Bottom of the lowest band, from local energies, in a hexagonal lattice with space group P6₃/m

A particle in the infinite continuum has H = −∇² + V, where

V = −0.8 C₁ − C₂ − 0.6 C₃
C₁ = cos x + cos y + cos(x − y)
C₂ = [sin x − sin y − sin(x − y)] sin z
C₃ = [sin(2x − y) − sin(x − 2y) − sin(x + y)] sin z

The coordinates are the phases bᵢ·r of the cell's reciprocal basis, so ∇² = ∂x² + ∂x∂y + ∂y² + 0.5∂z², with energies in units of ħ²b₁²/2m. Reciprocal vectors G = (h, j, l) have integer entries, and |G|² = h² + hj + j² + 0.5l². Bound the least energy E₀, which is measured from V's mean.

Bounds are rounded outwards (lower ones down, upper ones up). Percentages come from the printed numbers.

Term by term V ≥ −(0.8×3 + 1×3 + 0.6×3) = −7.2, and subdividing the cell proves V ≥ v = −2.41. To improve on E₀ ≥ −2.41, write H = (∇ + ∇S)†·(∇ + ∇S) + ε, with S real and periodic. Here ε = V + ∇²S − |∇S|² is the local energy of exp(−S). The first term is nonnegative and annihilates exp(−S), so min ε ≤ E₀ ≤ max ε (Barta).

Build S from C₁, C₂ and C₃. Each symmetrized wave C below has −∇²C = tC, so its coefficient in ∇Cᵢ·∇Cⱼ is that in CᵢCⱼ times (tᵢ + tⱼ − t)/2.

wave | t | size at most
C₁ | 1 | 3
C₂ | 1.5 | 3
C₃ | 3.5 | 3
C₄ = cos 2z | 2 | 1
C₅ = cos(2x − y) + cos(x − 2y) + cos(x + y) | 3 | 3
C₆ = [cos x + cos y + cos(x − y)] cos 2z | 3 | 3
C₇ = cos 2x + cos 2y + cos(2x − 2y) | 4 | 3
C₈ = [sin 2x − sin 2y − sin(2x − 2y)] sin z | 4.5 | 3
C₉ = [cos(2x − y) + cos(x − 2y) + cos(x + y)] cos 2z | 5 | 3
C₁₀ = [cos 2x + cos 2y + cos(2x − 2y)] cos 2z | 6 | 3
C₁₁ = cos(3x − y) + cos(2x − 3y) + cos(x + 2y) | 7 | 3
C₁₂ = cos(3x − 2y) + cos(2x + y) + cos(x − 3y) | 7 | 3
C₁₃ = [sin(3x − y) − sin(2x − 3y) − sin(x + 2y)] sin z | 7.5 | 3
C₁₄ = [sin(3x − 2y) − sin(2x + y) − sin(x − 3y)] sin z | 7.5 | 3
C₁₅ = cos 3x + cos 3y + cos(3x − 3y) | 9 | 3
C₁₆ = [cos(3x − y) + cos(2x − 3y) + cos(x + 2y)] cos 2z | 9 | 3
C₁₇ = [cos(3x − 2y) + cos(2x + y) + cos(x − 3y)] cos 2z | 9 | 3
C₁₈ = [cos 3x + cos 3y + cos(3x − 3y)] cos 2z | 11 | 3
C₁₉ = cos(4x − 2y) + cos(2x − 4y) + cos(2x + 2y) | 12 | 3
C₂₀ = [cos(4x − 2y) + cos(2x − 4y) + cos(2x + 2y)] cos 2z | 14 | 3

C₁² = 3/2 + C₁ + C₅ + (1/2) C₇, so |∇C₁|² = 3/2 + (1/2) C₁ − (1/2) C₅ − (1/2) C₇
C₁C₂ = −C₂ + (1/2) C₈, so ∇C₁·∇C₂ = −(1/2) C₂ − (1/2) C₈
C₁C₃ = (1/2) C₁₃ + (1/2) C₁₄, so ∇C₁·∇C₃ = −(3/4) C₁₃ − (3/4) C₁₄
C₂² = 3/4 − (1/2) C₁ − (3/4) C₄ + (1/2) C₅ + (1/2) C₆ − (1/4) C₇ − (1/2) C₉ + (1/4) C₁₀, so |∇C₂|² = 9/8 − (1/2) C₁ − (3/8) C₄ + (1/8) C₇ + (1/2) C₉ − (3/8) C₁₀
C₂C₃ = −(1/4) C₁₁ + (1/4) C₁₂ + (1/4) C₁₆ − (1/4) C₁₇, so ∇C₂·∇C₃ = (1/4) C₁₁ − (1/4) C₁₂ − (1/2) C₁₆ + (1/2) C₁₇
C₃² = 3/4 − (3/4) C₄ − (1/2) C₅ + (1/2) C₉ + (1/2) C₁₅ − (1/2) C₁₈ − (1/4) C₁₉ + (1/4) C₂₀, so |∇C₃|² = 21/8 − (15/8) C₄ − C₅ + (1/2) C₉ − (1/2) C₁₅ + C₁₈ + (5/8) C₁₉ − (7/8) C₂₀

For S = s₁C₁ + s₂C₂ + s₃C₃, ε has mean −1.5 s₁² − 1.125 s₂² − 2.625 s₃², and its terms include C₁ times −0.8 − s₁ − 0.5 s₁² + 0.5 s₂², C₂ times −1 − 1.5 s₂ + s₁s₂ and C₃ times −0.6 − 3.5 s₃.

The coefficients −0.8, −2/3 and −6/35 would make ∇²S cancel V. Tuned for a term-by-term estimate, S = −0.28 C₁ − 0.56 C₂ − 0.082 C₃ gives
ε = −0.4880505 − 0.4024 C₁ − 0.0032 C₂ − 0.313 C₃ + 0.1302075 C₄ + 0.045924 C₅ + 0.1568 C₈ − 0.160162 C₉ + 0.1176 C₁₀ − 0.02296 C₁₁ + 0.02296 C₁₂ + 0.03444 C₁₃ + 0.03444 C₁₄ + 0.003362 C₁₅ + 0.04592 C₁₆ − 0.04592 C₁₇ − 0.006724 C₁₈ − 0.0042025 C₁₉ + 0.0058835 C₂₀.
The waves add up to at most 4.408 in size, so E₀ ≥ −4.90, which is no better than v.

Tuned for the true minimum, S = −0.42 C₁ − 0.24 C₂ − 0.1 C₃ gives
ε = −0.35565 − 0.4394 C₁ − 0.5392 C₂ − 0.25 C₃ + 0.04035 C₄ + 0.0982 C₅ + 0.081 C₇ + 0.1008 C₈ − 0.0338 C₉ + 0.0216 C₁₀ − 0.012 C₁₁ + 0.012 C₁₂ + 0.063 C₁₃ + 0.063 C₁₄ + 0.005 C₁₅ + 0.024 C₁₆ − 0.024 C₁₇ − 0.01 C₁₈ − 0.00625 C₁₉ + 0.00875 C₂₀.
At (0, π/2, 3π/2), ε ≈ −1.24, and subdivision proves −1.25 ≤ ε ≤ 2.3 everywhere.

Since min ε is concave in S, it can be maximized numerically, and then proved by subdivision. The listed waves join S in order of their terms' sizes in the last ε above. The shortfall is measured from the upper end of −1.04294 ≤ E₀ ≤ −1.04293, which Ritz's method and a Schur complement give in 567 fully symmetric functions (the ground state is positive, so it has that symmetry).

waves in S | rounded coefficients of C₁, C₂, C₃ | E₀ ≥ | relative shortfall | time
C₁, C₂ and C₃ | −0.42, −0.24, −0.10 | −1.24 | 19% | 1.0 s
+ C₅, C₈ | −0.49, −0.28, −0.10 | −1.20 | 15% | 0.99 s
+ C₇, C₁₃, C₁₄ | −0.50, −0.25, −0.12 | −1.16 | 11% | 0.8 s
+ C₄, C₉, C₁₀, C₁₆, C₁₇ | −0.55, −0.28, −0.13 | −1.102 | 5.7% | 0.7 s
+ C₆, C₁₁, C₁₂, C₁₅, C₁₈, C₁₉, C₂₀ | −0.61, −0.33, −0.13 | −1.075 | 3.1% | 0.99 s
+ 20 more from the previous row's ε | −0.67, −0.35, −0.15 | −1.0528 | 0.95% | 1.7 s

The dual of the first row minimizes the energy over densities subject only to the uncertainty relation ⟨−∇²⟩ ≥ (1/4) ⟨C₁⟩²/⟨3/2 + (1/2) C₁ − (1/2) C₅ − (1/2) C₇⟩ and those for other mixtures of C₁, C₂ and C₃. These means are uncertified:

mean of | relaxed density | ground state
C₁ | 1.8 | 1.9
C₂ | 0.064 | 0.053
C₃ | 0.25 | 0.10
−∇² | 0.44 | 0.56

Second-order perturbation theory gives −0.8²×(3/2)/1 − 1²×(3/4)/1.5 − 0.6²×(3/4)/3.5 ≈ −1.537, which is provably too low, by about 47% of |E₀|.